Contact wells on a ring

(a) A particle on a ring of length 5 has H = −d²/dx² − Σgᵢδ(x − xᵢ) (ħ²/2m = 1), with g = (1/2, 1, −2, 1, 2) at the points 0, 1, 2, 3, 4. Enclose the lowest energy E₀.
(b) As in (a), with g = (3/2, 1, −2, 1, 2).
(c) As in (a), with g = (3, 1, −2, 1, 2).

Bounds are rounded outwards (lower ones down, upper ones up). Gaps and percentages come from the rounded numbers as printed.

(a) At fixed values v on the wells, the least ∫(ψ′² + κ²ψ²) is κv·Mv. A stretch of length L adds coth κL to M's diagonal at both ends and −1/sinh κL between them. So E₀ ≥ −κ² exactly when κM − diag g ≥ 0, and as no off-diagonal entry is positive it is enough that κ(Mv)ᵢ ≥ gᵢvᵢ for one positive v. Rational e^κ makes M rational.

κ = ln 5 gives (coth, 1/sinh) = (13/12, 5/12) for L = 1. With v = (1, 1, 1, 1, 1),
  (4/3) ln 5 ≥ 1/2, as (Mv)₁ = 13/6 − 5/12 − 5/12 = 4/3
  (4/3) ln 5 ≥ 1, as (Mv)₂ = −5/12 + 13/6 − 5/12 = 4/3
  (4/3) ln 5 ≥ −2, as (Mv)₃ = −5/12 + 13/6 − 5/12 = 4/3
  (4/3) ln 5 ≥ 1, as (Mv)₄ = −5/12 + 13/6 − 5/12 = 4/3
  (4/3) ln 5 ≥ 2, as (Mv)₅ = −5/12 − 5/12 + 13/6 = 4/3
so E₀ ≥ −ln²5 > −2.591.

κ = ln(10/3) gives (coth, 1/sinh) = (109/91, 60/91) for L = 1. With v = (3, 2, 1, 3, 6),
  (174/91) ln(10/3) ≥ 3/2, as (Mv)₁ = 654/91 − 120/91 − 360/91 = 174/91
  (28/13) ln(10/3) ≥ 2, as (Mv)₂ = −180/91 + 436/91 − 60/91 = 28/13
  −(82/91) ln(10/3) ≥ −2, as (Mv)₃ = −120/91 + 218/91 − 180/91 = −82/91
  (18/7) ln(10/3) ≥ 3, as (Mv)₄ = −60/91 + 654/91 − 360/91 = 18/7
  (948/91) ln(10/3) ≥ 12, as (Mv)₅ = −180/91 − 180/91 + 1308/91 = 948/91
so E₀ ≥ −ln²(10/3) > −1.450.

κ = ln 3 gives (coth, 1/sinh) = (5/4, 3/4) for L = 1. Then v = (2, 1, 1, 2, 4) has Mv = (5/4, 1/4, 1/4, 5/4, 7), and κv·Mv = (5/2 + 1/4 + 1/4 + 5/2 + 28) ln 3 < 2 + 1 − 2 + 4 + 32 = Σgv². So E₀ ≤ −ln²3 < −1.206.

So −1.450 ≤ E₀ ≤ −1.206, a gap of 19% of |E₀|. Numerically (uncertified) E₀ ≈ −1.2795. On the same scale the lower bounds −2.591 and −1.450 miss it by 103% and 13%, and the upper by 5.7%.

(b) κ = ln 5 gives (coth, 1/sinh) = (13/12, 5/12) for L = 1. With v = (1, 1, 1, 1, 1),
  (4/3) ln 5 ≥ 3/2, as (Mv)₁ = 13/6 − 5/12 − 5/12 = 4/3
  (4/3) ln 5 ≥ 1, as (Mv)₂ = −5/12 + 13/6 − 5/12 = 4/3
  (4/3) ln 5 ≥ −2, as (Mv)₃ = −5/12 + 13/6 − 5/12 = 4/3
  (4/3) ln 5 ≥ 1, as (Mv)₄ = −5/12 + 13/6 − 5/12 = 4/3
  (4/3) ln 5 ≥ 2, as (Mv)₅ = −5/12 − 5/12 + 13/6 = 4/3
so E₀ ≥ −ln²5 > −2.591.

κ = ln(7/2) gives (coth, 1/sinh) = (53/45, 28/45) for L = 1. With v = (14, 7, 3, 9, 19),
  (84/5) ln(7/2) ≥ 21, as (Mv)₁ = 1484/45 − 196/45 − 532/45 = 84/5
  (266/45) ln(7/2) ≥ 7, as (Mv)₂ = −392/45 + 742/45 − 28/15 = 266/45
  −(26/9) ln(7/2) ≥ −6, as (Mv)₃ = −196/45 + 106/15 − 28/5 = −26/9
  (338/45) ln(7/2) ≥ 9, as (Mv)₄ = −28/15 + 106/5 − 532/45 = 338/45
  (274/9) ln(7/2) ≥ 38, as (Mv)₅ = −392/45 − 28/5 + 2014/45 = 274/9
so E₀ ≥ −ln²(7/2) > −1.570.

κ = ln(10/3) gives (coth, 1/sinh) = (109/91, 60/91) for L = 1. Then v = (2, 1, 0, 1, 3) has Mv = (28/13, 14/13, −120/91, 38/91, 474/91), and κv·Mv = (56/13 + 14/13 + 38/91 + 1422/91) ln(10/3) < 6 + 1 + 1 + 18 = Σgv². So E₀ ≤ −ln²(10/3) < −1.449.

So −1.570 ≤ E₀ ≤ −1.449, a gap of 7.9% of |E₀|. Numerically (uncertified) E₀ ≈ −1.5397. On the same scale the lower bounds −2.591 and −1.570 miss it by 68% and 2.0%, and the upper by 5.9%.

(c) κ = ln 8 gives (coth, 1/sinh) = (65/63, 16/63) for L = 1. With v = (1, 1, 1, 1, 1),
  (14/9) ln 8 ≥ 3, as (Mv)₁ = 130/63 − 16/63 − 16/63 = 14/9
  (14/9) ln 8 ≥ 1, as (Mv)₂ = −16/63 + 130/63 − 16/63 = 14/9
  (14/9) ln 8 ≥ −2, as (Mv)₃ = −16/63 + 130/63 − 16/63 = 14/9
  (14/9) ln 8 ≥ 1, as (Mv)₄ = −16/63 + 130/63 − 16/63 = 14/9
  (14/9) ln 8 ≥ 2, as (Mv)₅ = −16/63 − 16/63 + 130/63 = 14/9
so E₀ ≥ −ln²8 > −4.33.

κ = ln(11/2) gives (coth, 1/sinh) = (125/117, 44/117) for L = 1. With v = (3, 1, 1, 1, 2),
  (206/39) ln(11/2) ≥ 9, as (Mv)₁ = 250/39 − 44/117 − 88/117 = 206/39
  (74/117) ln(11/2) ≥ 1, as (Mv)₂ = −44/39 + 250/117 − 44/117 = 74/117
  (18/13) ln(11/2) ≥ −2, as (Mv)₃ = −44/117 + 250/117 − 44/117 = 18/13
  (118/117) ln(11/2) ≥ 1, as (Mv)₄ = −44/117 + 250/117 − 88/117 = 118/117
  (36/13) ln(11/2) ≥ 4, as (Mv)₅ = −44/39 − 44/117 + 500/117 = 36/13
so E₀ ≥ −ln²(11/2) > −2.91.

κ = ln 5 gives (coth, 1/sinh) = (13/12, 5/12) for L = 1. Then v = (4, 1, 0, 1, 2) has Mv = (89/12, 1/2, −5/6, 4/3, 9/4), and κv·Mv = (89/3 + 1/2 + 4/3 + 9/2) ln 5 < 48 + 1 + 1 + 8 = Σgv². So E₀ ≤ −ln²5 < −2.59.

So −2.91 ≤ E₀ ≤ −2.59, a gap of 12% of |E₀|. Numerically (uncertified) E₀ ≈ −2.652. On the same scale the lower bounds −4.33 and −2.91 miss it by 63% and 9.7%, and the upper by 2.3%.